A Delsarte–Yudin test of orthogonal simplices with 2 and 3 vertices as a ground state of −ln r on S²

N = 5 classical particles lie on the unit sphere in ℝ³, and r is the chord between two. The energy E sums −ln r over all 10 pairs, and E₀ is its minimum. The candidate is the vertices of regular simplices of 2 and 3 points, centred at 0 in mutually orthogonal subspaces.

Bounds are rounded outwards (lower ones down, upper ones up). Unlike other decimals, differences from a bound (also as percentages) use its printed value, and shares of the slack are rounded so that they add up.

The simplices contain 1 pair with inner product −1 and 3 pairs with inner product −1/2, and the other 6 pairs are orthogonal.

With t = x·y = 1 − r²/2, a pair has f(t) = −½ ln(2 − 2t). The zonal polynomials of S² are P₁ = t, P₂ = (3t² − 1)/2, P₃ = (5t³ − 3t)/2, P₄ = (35t⁴ − 30t² + 3)/8, … Decimals are calculated from unrounded values, and then rounded.
t | partners n (mean) | f | P₂ | P₃ | P₄
−1 | 2/5 | −0.693147 | 1 | −1 | 1
−1/2 | 6/5 | −0.549306 | −1/8 | 7/16 | −37/128
0 | 12/5 | −0.346574 | −1/2 | 0 | 3/8
So E/N = ½ Σ n f = −0.8841. The candidate's structure factors S_k = 1 + Σ n P_k are S₁ = 0, S₂ = 1/20, S₃ = 9/8, S₄ = 125/64, so it's a 1-design. Any configuration's S_k are sums of squares, and for h = Σ c_k P_k,
2E/N = 5c₀ − h(1) + Σ n (f − h) + Σ_(k≥1) c_k S_k.
A bound needs h ≤ f and c₁, c₂, … ≥ 0.

Interpolating f at its own −1, −1/2, −1/2, 0, 0 gives Newton coefficients −0.693147, 0.287682, 0.0913025, 0.052961, 0.0366514, and h = −0.25823 + 0.575758 P₁ + 0.18297 P₂ + 0.0505056 P₃ + 0.00837747 P₄. It proves E₀/N ≥ −0.92527, and misses the candidate by (c₂S₂ + c₃S₃ + c₄S₄)/2 ≈ 0.0412.

In an ideal 2-design, the 4 partners would have Σt = −1, Σt² = 2/3. Radau quadrature puts them at −1 and the root of 9t + 1, with weights 0.63, 3.38. The divided differences of f at −1, −1/9, −1/9 are
order 0: −0.693147, −0.399254, −0.399254
order 1: 0.33063, 0.45
order 2: 0.134291
Newton's products expand as
t + 1 = 1 + P₁
(t + 1)(t + 1/9) = 4/9 + (10/9) P₁ + (2/3) P₂
So h = −0.302832 + 0.479843 P₁ + 0.0895275 P₂. The slack f − h = (t + 1)(t + 1/9)² f⁽³⁾(ξ)/6 is nonnegative, like every derivative of f. Hence E₀/N ≥ (5c₀ − h(1))/2 ≈ (5 × (−0.302832) − 0.26654)/2, and
−0.89035 ≤ E₀/N ≤ −0.88410.

These bounds differ by 0.00625, which is 1.3% of the 0.498 saved over random positions. Of the slack, 44.6% comes from t = −1/2, 19.6% from t = 0 and 35.8% from S₂. The best of 100 numerical descents has the candidate's energy, to 0.01% of the gap, so its optimality is left open here.

Lower degrees give −0.917 (degree 1, contacts at −0.25).